Concavity between exact solutions for a sextic potential in three dimensions

(a) A particle in three dimensions has H = −∇² + V with V = r⁶/16 + r⁴/4 − 5r²/4 (ħ²/2m = 1). E₀ is its lowest energy. Enclose E₀ using nearby potentials whose lowest states are known in closed form.
(b) As in (a), with V = r⁶/16 + r⁴ + 5r²/2.

Bounds, including those on roots, are rounded outwards (lower ones down, upper ones up). Gaps and percentages come from the rounded numbers as printed.

(a) The ground state has no node, so work among radial states. Here ∇²ψ = ψ″ + 2ψ′/r, with weight r².

Let λ be the coefficient of r² in V, here −5/4. The lowest level E(λ) is a minimum of linear functions, so it is concave. With φ = e^(−r⁴/16 − r²/4),
  Hφ = [(λ + 1)r² + 3/2]φ
  H(r²φ) = [(λ + 2)r⁴ + 7r²/2 − 6]φ
  H(r⁴φ) = [(λ + 3)r⁶ + 11r⁴/2 − 20r²]φ
At λ = −N − 1, H keeps polynomials of degree N in r², times φ. The N + 1 eigenfunctions so found have at most N nodes, so they are the lowest.

N = 0, λ = −1: E = 3/2.

N = 1, λ = −2: the matrix [[3/2, −6], [−1, 7/2]] has the characteristic polynomial E² − 5E − 3/4, with lowest root 5/2 − √7, between −0.1458 and −0.1457.

N = 2, λ = −3: the matrix [[3/2, −6, 0], [−2, 7/2, −20], [0, −1, 11/2]] has the characteristic polynomial E³ − 21E²/2 + 3E/4 + 537/8, with lowest root between −2.2641 and −2.264.

The chord from N = 0 to 1 lies under the curve, so E₀ ≥ (3/4)(1.5) + (1/4)(−0.1458) ≥ 1.0885. The chord from N = 2 to 1, continued, lies over it: E₀ ≤ (7/4)(−0.1457) − (3/4)(−2.2641) ≤ 1.4431.

A trial state does better. Take ψ = (1 + r²)φ with φ = e^(−7r²/8), so that ψ′/φ = r/4 − 7r³/4. Averaging over the normalized φ², ⟨rⁿ⁺²⟩/⟨rⁿ⟩ = 2(n + 3)/7, so ⟨r²⟩ = 6/7, ⟨r⁴⟩ = 60/49, ⟨r⁶⟩ = 120/49, ⟨r⁸⟩ = 2160/343 and ⟨r¹⁰⟩ = 47520/2401. Then
  norm = ⟨r⁴ + 2r² + 1⟩ = 60/49 + 12/7 + 1 = 193/49
  kinetic = ⟨49r⁶/16 − 7r⁴/8 + r²/16⟩ = 15/2 − 15/14 + 3/56 = 363/56
  potential = ⟨r¹⁰/16 + 3r⁸/8 − 11r⁶/16 − 9r⁴/4 − 5r²/4⟩ = 2970/2401 + 810/343 − 165/98 − 135/49 − 15/14 = −4590/2401
and E₀ ≤ (363/56 − 4590/2401)/(193/49) = 87789/75656 < 1.1604.

So 1.0885 ≤ E₀ ≤ 1.1604, a gap of 3.2% of the zero-point energy (2.23). Numerically (uncertified) E₀ ≈ 1.12576. On the same scale the lower bound misses it by 1.7%, and the upper bounds 1.4431 and 1.1604 by 14% and 1.6%.

(b) Let λ be the coefficient of r² in V, here 5/2. With φ = e^(−r⁴/16 − r²),
  Hφ = [(λ − 11/4)r² + 6]φ
  H(r²φ) = [(λ − 7/4)r⁴ + 14r² − 6]φ
  H(r⁴φ) = [(λ − 3/4)r⁶ + 22r⁴ − 20r²]φ
At λ = 11/4 − N, H keeps polynomials of degree N in r², times φ.

N = 0, λ = 11/4: E = 6.

N = 1, λ = 7/4: the matrix [[6, −6], [−1, 14]] has the characteristic polynomial E² − 20E + 78, with lowest root 10 − √22, between 5.3095 and 5.3096.

N = 2, λ = 3/4: the matrix [[6, −6, 0], [−2, 14, −20], [0, −1, 22]] has the characteristic polynomial E³ − 42E² + 492E − 1464, with lowest root between 4.5541 and 4.5542.

The chord from N = 0 to 1 lies under the curve, so E₀ ≥ (3/4)(6) + (1/4)(5.3095) ≥ 5.8273. The chord from N = 2 to 1, continued, lies over it: E₀ ≤ (7/4)(5.3096) − (3/4)(4.5541) ≤ 5.8763.

A trial state does better. Take ψ = (1 + 2r²/3)φ with φ = e^(−3r²/2), so that ψ′/φ = −2r³ − 5r/3. Averaging over the normalized φ², ⟨rⁿ⁺²⟩/⟨rⁿ⟩ = (n + 3)/6, so ⟨r²⟩ = 1/2, ⟨r⁴⟩ = 5/12, ⟨r⁶⟩ = 35/72, ⟨r⁸⟩ = 35/48 and ⟨r¹⁰⟩ = 385/288. Then
  norm = ⟨4r⁴/9 + 4r²/3 + 1⟩ = 5/27 + 2/3 + 1 = 50/27
  kinetic = ⟨4r⁶ + 20r⁴/3 + 25r²/9⟩ = 35/18 + 25/9 + 25/18 = 55/9
  potential = ⟨r¹⁰/36 + 19r⁸/36 + 361r⁶/144 + 13r⁴/3 + 5r²/2⟩ = 385/10368 + 665/1728 + 12635/10368 + 65/36 + 5/4 = 2705/576
and E₀ ≤ (55/9 + 2705/576)/(50/27) = 747/128 < 5.8360.

So 5.8273 ≤ E₀ ≤ 5.8360, a gap of 0.15% of the zero-point energy. Numerically (uncertified) E₀ ≈ 5.83277. On the same scale the lower bound misses it by 0.094%, and the upper bounds 5.8763 and 5.8360 by 0.75% and 0.055%.